Cutting planes from counting electrons and coupling spins: four empty orbitals and two lone pairs of the molecule [Be]=[CH2] with its Be–C bond stretched to 3.85 Å

The molecule CH₂Be (SMILES [Be]=[CH2]), with its Be–C bond stretched from 1.54 to 3.85 Å. It lies in the yz plane. We keep 4 electrons in 6 localized RHF/cc-pVDZ orbitals, and freeze the other 8. Filled in the mean field: 1 = s(Be), 2 = px(C). Empty: 3 = py(Be), 4 = px(Be), 5 = pz(Be), 6 = pz(C).

H = Σ h_pq E_pq + ½ Σ (pq|rs)(E_pq E_rs − δ_qr E_ps), where E_pq = a_p†a_q + b_p†b_q, and a and b annihilate up and down electrons. Our bounds are for this finite model, defined by these rounded integrals, with h_pq = h_qp, (pq|rs) = (qp|rs) = (rs|pq) and all others zero. All energies are in millihartree.
h11 = −935, h22 = −1120, h33 = −779, h44 = −779, h55 = −800, h66 = −1194, h15 = 56, h16 = −40, h24 = 8, h56 = 19
(11|11) = 340, (11|22) = 139, (11|33) = 339, (11|44) = 339, (11|55) = 341, (11|66) = 156, (22|22) = 532, (22|33) = 131, (22|44) = 132, (22|55) = 141, (22|66) = 516, (33|33) = 365, (33|44) = 327, (33|55) = 328, (33|66) = 146, (44|44) = 365, (44|55) = 328, (44|66) = 146, (55|55) = 368, (55|66) = 160, (66|66) = 645
(13|13) = 72, (14|14) = 72, (15|15) = 74, (16|16) = 6, (24|24) = 1, (26|26) = 32, (34|34) = 19, (35|35) = 19, (36|36) = 1, (45|45) = 19, (46|46) = 1, (56|56) = 1
(11|15) = −3, (11|16) = −20, (11|24) = 4, (11|56) = 4, (22|15) = −27, (22|16) = 31, (22|24) = −14, (22|56) = 5, (33|16) = −21, (33|24) = 4, (33|56) = 4, (44|16) = −21, (44|24) = 5, (44|56) = 4, (55|15) = 3, (55|16) = −19, (55|24) = 4, (55|56) = 4, (66|15) = −33, (66|16) = 41, (66|24) = −13, (66|56) = 7
(12|14) = 2, (12|26) = 3, (13|35) = 1, (13|36) = −8, (14|25) = −1, (14|26) = 2, (14|45) = 1, (14|46) = −8, (15|16) = −2, (15|56) = −5, (16|24) = −1, (16|56) = −1, (25|45) = 1, (26|45) = −1, (26|46) = −1

How far can a lower bound on the energy E of the lowest singlet be raised by linear inequalities that can be derived by hand, with no new matrix conditions? The variational 2-RDM (two-electron reduced density matrix) lower bound, or bootstrap, is a semidefinite program. Its unknowns are the one- and two-body moments (expectation values), and it minimizes ⟨H⟩ under conditions that the true state meets. The moments that it finds, the minimizer, need not be those of any state. They can be taken real, and averaged over spin rotations and the changes of orbitals' signs that leave H unchanged. We start with the sum rules ⟨N⟩ = 4, ⟨E_pq N⟩ = 4⟨E_pq⟩ and ⟨S²⟩ = 0, and with ⟨O†O⟩ ≥ 0 for every O that removes two electrons (the P condition), adds two (Q) or moves one (G). At each step we try several further conditions, and keep the cheapest that gains at least half as much as the best.

For orbital 1, say, α1 = a1†a1, β1 = b1†b1, α1′ = 1 − α1, n1 = E11, q1 = n1 − 1, S1 is its spin, and s1 and d1 project on single and double occupation. A configuration lists the number of electrons in each orbital. The upper bound comes from a truncated configuration-interaction (CI) trial state, here CISD (up to two electrons moved from 210001), at −2758.438. Its main configurations, with their weights rounded down, are 210001 87.5%, 010021 3.1%, 012001 3.0%, 010201 3.0%, 210010 1.4%, 110011 1.3%. We build several such states with the help of full CI, which is affordable here, and pick one with a small error. Full CI also guides the search, by showing how much is left to gain. Numbers are computed in floating point unless they are called proved. Proved bounds are rounded outwards. Unproved energies and gains can be off by 1 in their last digit, as we round them so that they add up. Working uses the printed numbers, an expectation value given without working uses the unrounded moments, and a 0 may be a small number rounded.

Step 1. P, Q and G give −2761.789, which leaves a gap of 3.351. We show a few of the moments, rounded, in units of 10⁻⁴. We mostly pick ones that differ a lot from the trial state's, or that a test below depends on.
moment | meaning | trial state | minimizer
d3 | py(Be) doubly occupied | 315 | 339
q6 | excess electrons in pz(C) | −168 | −408
s2 | px(C) singly occupied | 9997 | 9702
q2q6 | excess electrons in px(C) times excess electrons in pz(C) | −2 | −228
S5·S6 | spin correlation of pz(Be) and pz(C) | −21 | −192
E56 | an electron from pz(C) to pz(Be) | −1165 | −1562
E53² | a pair from py(Be) to pz(Be) | 639 | 699
Against the trial state, the minimizer changes the terms of H that move no electrons by +6.08. Among the others, it saves most on moving an electron from pz(C) to pz(Be) (−2.74), then an electron from s(Be) to pz(C) (−2.26), then a pair from s(Be) to pz(Be) (−1.67).

To find the numbered tests, we scan thousands of simple inequalities at the minimizer, and pick a few that it breaks, favouring short ones with a large estimated gain.

(1) X = −q2 − q6, or 2 less the electrons in px(C) and pz(C), takes integer values, so X² ≥ X.
⟨X⟩ = ⟨−q2 − q6⟩ = −(−182) − (−408) = 590
⟨X²⟩ = ⟨2 − s2 − s6 + 2 q2q6⟩ = 20000 − 9702 − 9523 + 2(−228) = 319
⟨½X(X − 1)⟩ = ½(319) − ½(590) = −135.5, which is impossible. The trial state gives 2.8.

(2) The spin of py(Be) can't pair fully with px(C) and pz(C) at once. They have spin j ≤ 1, and its product with a spin ½ is at least −(j + 1)/2. So S3·(S2 + S6) ≥ −s3.
⟨s3 + S2·S3 + S3·S6⟩ = 17 + (−34) + (−15) = −32, which is impossible. The trial state gives 0.

(3) An orbital that is empty or doubly occupied acts as a spin ½ (Anderson's pseudospin), which adding a pair flips. W = ¼[(n3 − 1)(n5 − 1) + (E35² + E53²)] is a product of the pseudospins of py(Be) and pz(Be). It is ¼ or −¾ if neither is singly occupied, and otherwise 0. So W ≤ ¼(1 − s5).
⟨¼(1 − s5) − W⟩ = ⟨¼ n3 + ½ d5 − ¼ n3n5 − ½ E53²⟩ = ¼(694) + ½(361) − ¼(111) − ½(699) = −23.25, which is impossible. The trial state gives 0.4.

A condition's cost is its number of Lagrange multipliers: one for an equation or inequality, and r(r + 1)/2 for each spin block with r rows, which makes 2034 for P, Q and G. Its gain is the rise in the bound when we add it and solve again.
condition | cost | gain
(1) alone | 1 | 0.522
(2) alone | 1 | 0.212
(3) alone | 1 | 0.118
(1) for every choice of orbitals | 15 | 0.522
(3) for every choice of orbitals | 30 | 0.317
(2) for every choice of orbitals | 60 | 0.458
We keep (1) alone, and the gap falls to 2.829.

Step 2.
moment | meaning | trial state | minimizer
s2 | px(C) singly occupied | 9997 | 9592
q2n4 | excess electrons in px(C) times electrons in px(Be) | 0 | −496
S2·S4 | spin correlation of px(C) and px(Be) | 0 | −126
S3·S5 | spin correlation of py(Be) and pz(Be) | 0 | 20
E61 | an electron from s(Be) to pz(C) | 243 | 557

(4) W = S2·S4 − 3 S4·S5 vanishes unless px(Be) has an unpaired electron. If only orbital 2 has one too, W ≥ −¾, and if only 5 has, W ≥ −¾. If both have, W is −½ in the quartet and ½ ± ½√13 in the doublets. So, rounding down, W ≥ −(11/8) s4.
⟨(11/8) s4 + S2·S4 − 3 S4·S5⟩ = (11/8)(31) + (−126) − 3(22) ≈ −149, which is impossible. The trial state gives 3.9.

(5) The spin of pz(Be) can couple to py(Be) only while that holds one electron, and S3·S5 is −¾ in a singlet and ¼ in a triplet. So S3·S5 ≤ ¼ s3.
⟨¼ s3 − S3·S5⟩ = ¼(10) − 20 = −17.5, which is impossible. The trial state gives 0.

(6) X = α2 + β2 + α3 + β4 − 1 takes integer values, so X(X − 1) ≥ 0.
⟨½X(X − 1)⟩ = ⟨1 − α2 − β2 − α3 − β4 + α2β2 + α2α3 + β2α3 + α2β4 + β2β4 + α3β4⟩ = 10000 − 4984 − 4984 − 339 − 361 + 188 + 40 + 58 + 98 + 14 + 3 = −267, which is impossible. The trial state gives 1.4.

A triangle inequality says that the probabilities of an occupation pattern on three spin orbitals and of its opposite have a nonnegative sum.
condition | cost | gain
(4) alone | 1 | 0.110
(5) alone | 1 | 0.097
(6) alone | 1 | 0.168
(4), (5) and (6) | 3 | 0.382
(5) for every choice of orbitals | 30 | 0.177
(3) for every choice of orbitals | 30 | 0.235
(6) for every choice of orbitals | 60 | 0.168
(2) for every choice of orbitals | 60 | 0.339
(4) for every choice of orbitals | 120 | 0.270
all triangle inequalities | 440 | 0.235
We keep (4), (5) and (6), and the gap falls to 2.447.

Step 3.
moment | meaning | trial state | minimizer
s2 | px(C) singly occupied | 9997 | 9458
S1·S6 | spin correlation of s(Be) and pz(C) | −99 | −448
S2·S3 | spin correlation of px(C) and py(Be) | 0 | −195
S4·S6 | spin correlation of px(Be) and pz(C) | 0 | −60
E61 | an electron from s(Be) to pz(C) | 243 | 509

(7) The spin of px(Be) can't pair fully with px(C) and pz(C) at once. They have spin j ≤ 1. So S4·(S2 + S6) ≥ −s4.
⟨s4 + S2·S4 + S4·S6⟩ = 33 + 3 + (−60) = −24, which is impossible. The trial state gives 2.4.

(8) Let T = S1 + S4 + S6, the spin of s(Be), px(Be) and pz(C), and X = s6 − s1 − s4. If just 6 is singly occupied, X = 1 and a spin is left over, so T² ≥ ¾. Otherwise X ≤ 0. So T² ≥ ¾X.
⟨T² − ¾X⟩ = ⟨(3/2) s1 + (3/2) s4 + 2 S1·S4 + 2 S1·S6 + 2 S4·S6⟩ = (3/2)(378) + (3/2)(33) + 2(7) + 2(−448) + 2(−60) = −385.5, which is impossible. The trial state gives 52.

(9) The spin of px(C) can couple to py(Be) only while that holds one electron. So S2·S3 ≥ −¾ s3.
⟨¾ s3 + S2·S3⟩ = ¾(45) + (−195) ≈ −161, which is impossible. The trial state gives 0.

condition | cost | gain
(7) alone | 1 | 0.073
(8) alone | 1 | 0.041
(9) alone | 1 | 0.052
(7), (8) and (9) | 3 | 0.132
(9) for every choice of orbitals | 30 | 0.071
(3) for every choice of orbitals | 30 | 0.048
(7) for every choice of orbitals | 60 | 0.143
(8) for every choice of orbitals | 60 | 0.042
(2) for every choice of orbitals | 60 | 0.143
all triangle inequalities | 440 | 0.072
We keep (7) alone, and the gap falls to 2.374.

Step 4.
moment | meaning | trial state | minimizer
n4n5 | electrons in px(Be) times electrons in pz(Be) | 0 | 81
S1·S6 | spin correlation of s(Be) and pz(C) | −99 | −451
S2·S3 | spin correlation of px(C) and py(Be) | 0 | −237
E61 | an electron from s(Be) to pz(C) | 243 | 484
E54² | a pair from px(Be) to pz(Be) | 637 | 681
Against the trial state, the minimizer changes the terms of H that move no electrons by +6.01. Among the others, it saves most on moving an electron from s(Be) to pz(C) (−2.72), then an electron from pz(C) to pz(Be) (−2.62), then a pair from s(Be) to px(Be) (−0.98).

(10) W = ¼[(n4 − 1)(n5 − 1) + (E45² + E54²)] is a product of the pseudospins of px(Be) and pz(Be). It is ¼ or −¾ if neither is singly occupied, and otherwise 0. So W ≤ ¼(1 − s5).
⟨¼(1 − s5) − W⟩ = ⟨¼ n4 + ½ d5 − ¼ n4n5 − ½ E54²⟩ = ¼(690) + ½(342) − ¼(81) − ½(681) = −17.25, which is impossible. The trial state gives 1.1.

(11) The spin of py(Be) can't pair fully with s(Be), px(C) and pz(Be) at once. They have spin j ≤ 3/2. So S3·(S1 + S2 + S5) ≥ −(5/4) s3.
⟨(5/4) s3 + S1·S3 + S2·S3 + S3·S5⟩ = (5/4)(59) + 19 + (−237) + 15 ≈ −129, which is impossible. The trial state gives 0.

(12) X = β1′ + α6 − α1′ takes integer values, so X(X − 1) ≥ 0.
⟨½X(X − 1)⟩ = ⟨α1′ − α1′β1′ − α1′α6 + β1′α6⟩ = 1111 − 943 − 665 + 364 = −133, which is impossible. The trial state gives 17.2.

condition | cost | gain
(10) alone | 1 | 0.040
(11) alone | 1 | 0.035
(12) alone | 1 | 0.046
(10) for every choice of orbitals | 30 | 0.058
(12) for every choice of orbitals | 30 | 0.059
(2) for every choice of orbitals | 60 | 0.070
all triangle inequalities | 440 | 0.059
We keep (12) alone, and the gap falls to 2.328.

Step 5.
moment | meaning | trial state | minimizer
d4 | px(Be) doubly occupied | 313 | 339
s2 | px(C) singly occupied | 9997 | 9612
n4q6 | electrons in px(Be) times excess electrons in pz(C) | −13 | 253
S2·S3 | spin correlation of px(C) and py(Be) | 0 | −97
E56 | an electron from pz(C) to pz(Be) | −1165 | −1537

(13) The spin of pz(Be) can couple to px(Be) only while that holds one electron. So S4·S5 ≤ ¼ s4.
⟨¼ s4 − S4·S5⟩ = ¼(7) − 8 = −6.25, which is impossible. The trial state gives 0.7.

(14) X = β2 + β3 + α4 − α3 − β4 takes integer values, so X(X − 1) ≥ 0.
⟨½X(X − 1)⟩ = ⟨α3 + β4 − β2α3 + β2β3 + β2α4 − β2β4 − α3β3 − α3α4 + β3α4 + α3β4 − β3β4 − α4β4⟩ = 345 + 343 − 174 + 109 + 75 − 84 − 327 − 3 + 2 + 2 − 3 − 339 = −54, which is impossible. The trial state gives 1.4.

(15) W = ¼[(n4 − 1)(n6 − 1) + (E46² + E64²)] is a product of the pseudospins of px(Be) and pz(C). It is ¼ or −¾ if neither is singly occupied, and otherwise 0. So W ≤ ¼(1 − s6).
⟨¼(1 − s6) − W⟩ = ⟨¼ + ¼ q6 − ¼ s6 − ¼ n4q6 − ½ E46²⟩ = 2500 + ¼(−206) − ¼(9543) − ¼(253) − ½(35) = −18, which is impossible. The trial state gives 8.3. Mixing in 18/26.3 ≈ 68% of the trial state would repair it, so alone it can close at most that much of the gap.

condition | cost | gain
(13) alone | 1 | 0.009
(14) alone | 1 | 0.010
(15) alone | 1 | 0.002
(13) for every choice of orbitals | 30 | 0.010
(15) for every choice of orbitals | 30 | 0.085
(2) for every choice of orbitals | 60 | 0.024
(14) for every choice of orbitals | 120 | 0.010
all triangle inequalities | 440 | 0.013
We keep (15) for every choice of orbitals, and the gap falls to 2.243.

Erdahl's T1 condition is ⟨O†O + OO†⟩ ≥ 0 for any sum O of products of three annihilators. The three-body terms cancel. T2 is like T1, but for products of a creator followed by two annihilators. T2′ extends T2 by letting each of its two squares add its own single annihilators, on any of the same orbitals, to O.
These five additions cost 36, and close 33% of the gap. Leaving out each addition in turn would lose 0.447, 0.186, 0.098, 0.073 and 0.085. For comparison, P, Q and G would leave 2.855 with all of T1 at a cost of 2695, or 0.632 with all of T2′ at a cost of 30201. On top of all of T2′, our inequalities would still gain 0.013, so it doesn't imply them all.

For the conditions that we kept, the Lagrange multipliers write H as a constant plus terms with nonnegative expectation values (a sum-of-squares certificate, too long to print). Rounding them and the trial state, checking in exact arithmetic and rounding the result outwards proves −2760.682 ≤ E ≤ −2758.438.
Evaluating the certificate in the trial state shows where the remaining gap is, rounded so as to add up: 0.451 in P, 0.104 in Q, 1.630 in G, 0.020 in (1), 0.003 in (4), (5) and (6), 0.014 in (7), 0.011 in (12) and 0.010 in (15) for every choice of orbitals. Full CI gives −2759.003, so 0.565 of the gap is the trial state's own error.